Building a superpotential for the attractive Hellmann potential, one function at a time

In the continuum in three dimensions, H = −½∇² + V(r) in atomic units, with V(r) = −(1 + 0.5e^(−2r))/r. Bound the lowest level E with ℓ = 3 and with ℓ = 6 by factorizing H. Errors are relative to the binding energy.

Bounds are rounded outwards (lower ones down, upper ones up). Errors come from the printed numbers, unless stated otherwise.

For ℓ = 3 and any φ(r), let A = d/dr − 4/r + φ. On reduced radial functions H = ½A†A + L, where L = V + ½(φ′ + 8φ/r − φ²), so E ≥ inf L (Barta), as A†A ≥ 0. If the solution of Au = 0 has a finite norm and energy, it gives the upper bound ⟨L⟩. Maximizing inf L is a convex problem. Of 27 candidate terms, each step adds the one that does best and can be rounded and proved in interval arithmetic, with near ties going to the shorter formula. A few of the others, picked by rank, are compared with it, using unrounded and uncertified optima. The tables give each step's bounds, L at a few radii, and the time to round and prove the lower bound. Errors are measured from the middle of the node count's interval.

1. Alone, e^(−0.02r) leaves an error of 10%. Using 1/(50 + r) instead would make it about the same, and using 1/√r instead would make it 1.4 times as large. With φ = 0.38e^(−0.02r), L = −1/r + 1.52e^(−0.02r)/r − 0.0038e^(−0.02r) − 0.0722e^(−0.04r) − 0.5e^(−2r)/r ≥ −0.0345, tightest at r ≈ 17.
2. Adding r e^(−0.2r) removes 74% of the error. That gain would be 91% as large with r/(25 + r²), 19% with e^(−0.2r) and under 1% with a constant. With φ = 0.38e^(−0.02r) − 0.046r e^(−0.2r), L = −1/r + 1.52e^(−0.02r)/r − 0.0038e^(−0.02r) − 0.0722e^(−0.04r) − 0.207e^(−0.2r) + 0.0046r e^(−0.2r) + 0.01748r e^(−0.22r) − 0.001058r²e^(−0.4r) − 0.5e^(−2r)/r ≥ −0.03209, tightest at r ≈ 18.
3. Adding r e^(−0.0025r²) removes 73% of the error. That gain would be 75% as large with r e^(−0.1r), 24% with e^(−0.2r) and 9.6% with a constant. With φ = 0.48e^(−0.02r) − 0.063r e^(−0.2r) − 0.00672r e^(−0.0025r²), φ′ = −0.0096e^(−0.02r) + 0.0126(r − 5)e^(−0.2r) + 0.0000336(r² − 200)e^(−0.0025r²) and L ≥ −0.03148, tightest at r ≈ 11 and 22.
4. Adding r/(100 + r²) removes 65% of the error. That gain would be 84% as large with r e^(−0.1r). With φ = 0.4e^(−0.02r) − 0.074r e^(−0.2r) − 0.00925r e^(−0.0025r²) + 1.903r/(100 + r²), φ′ = −0.008e^(−0.02r) + 0.0148(r − 5)e^(−0.2r) + 0.00004625(r² − 200)e^(−0.0025r²) − 1.903(10 + r)(r − 10)/(100 + r²)² and L ≥ −0.03133, tightest at r ≈ 15 and 25.

A validated node count gives −0.0312501 < E < −0.0312500.
step | lower | error | upper | error | L(6) | L(12) | L(17) | L(24) | L(40) | time
1 | −0.0345 | 10% | u ∉ L² | – | −0.0021 | −0.0314 | −0.0345 | −0.0325 | −0.0242 | 10 ms
2 | −0.03209 | 2.7% | u ∉ L² | – | −0.03162 | −0.03142 | −0.03205 | −0.03117 | −0.02411 | 40 ms
3 | −0.03148 | 0.74% | u ∉ L² | – | −0.02602 | −0.03146 | −0.03142 | −0.03144 | −0.02769 | 60 ms
4 | −0.03133 | 0.26% | u ∉ L² | – | −0.030973 | −0.031284 | −0.031316 | −0.031323 | −0.02843 | 0.1 s

Refitting without one term multiplies the final unrounded error by ∞ (e^(−0.02r)), 16 (r e^(−0.2r)), 8.0 (r e^(−0.0025r²)) and 2.9 (r/(100 + r²)). At step 4 the dual optimum (uncertified), the lowest-energy distribution that these terms can't rule out, puts probabilities 0.077, 0.551 and 0.372 at r ≈ 7.75, 14.7 and 25.0. Its ⟨r⟩ ≈ 18.0 and ⟨V⟩ ≈ −0.0623 compare with the true 18.0 and −0.0625.

For ℓ = 6, L = V + ½(φ′ + 14φ/r − φ²).

1. Alone, 1/(100 + r) leaves an error of 5.1%. Using e^(−0.01r) instead would make it 1.5 times as large, and using 1/√r instead would make it 1.6 times as large. With φ = 22/(100 + r), L = −1/r + 154/(r(100 + r)) − 253/(100 + r)² − 0.5e^(−2r)/r ≥ −0.01072, tightest at r ≈ 50. Here u = r⁷ (100 + r)⁻²².
2. Adding r e^(−0.05r) removes 91% of the error. That gain would be 96% as large with r/(400 + r²). With φ = 27.3/(100 + r) − 0.0095r e^(−0.05r), L = −1/r − 0.07125e^(−0.05r) + 0.0002375r e^(−0.05r) − 0.000045125r²e^(−0.1r) + 191.1/(r(100 + r)) + 0.25935r e^(−0.05r)/(100 + r) − 386.295/(100 + r)² − 0.5e^(−2r)/r ≥ −0.01025, tightest at r ≈ 36 and 62. Here u = r⁷ (100 + r)^(−27.3) exp(−3.8e^(−0.05r) − 0.19r e^(−0.05r)).
3. Adding r/√(40000 + r²) removes 52% of the error. That gain would be 93% as large with r/(40000 + r²). With φ = 21.5/(100 + r) − 0.0047r e^(−0.05r) + 0.079r/√(40000 + r²), φ′ = −21.5/(100 + r)² + 0.000235(r − 20)e^(−0.05r) + 3160/(40000 + r²)^(3/2) and L ≥ −0.010226, tightest at r ≈ 38 and 66.

A validated node count gives −0.010204082 < E < −0.010204081.
step | lower | error | upper | error | L(20) | L(39) | L(51) | L(66) | L(90) | time
1 | −0.01072 | 5.1% | −0.01008 | 1.2% | −0.00340 | −0.01033 | −0.01071 | −0.01028 | −0.00911 | 20 ms
2 | −0.01025 | 0.45% | −0.0102007 | 0.033% | −0.00821 | −0.010238 | −0.010228 | −0.010242 | −0.009871 | 40 ms
3 | −0.010226 | 0.21% | −0.01020339 | 0.0068% | −0.00882 | −0.010225 | −0.010213 | −0.010225 | −0.010134 | 80 ms

At step 3 the dual optimum (uncertified), the lowest-energy distribution that these terms can't rule out, puts probabilities 0.494 and 0.506 at r ≈ 38.8 and 65.6. Its ⟨r⟩ ≈ 52.4 and ⟨V⟩ ≈ −0.0204 compare with the true 52.5 and −0.0204.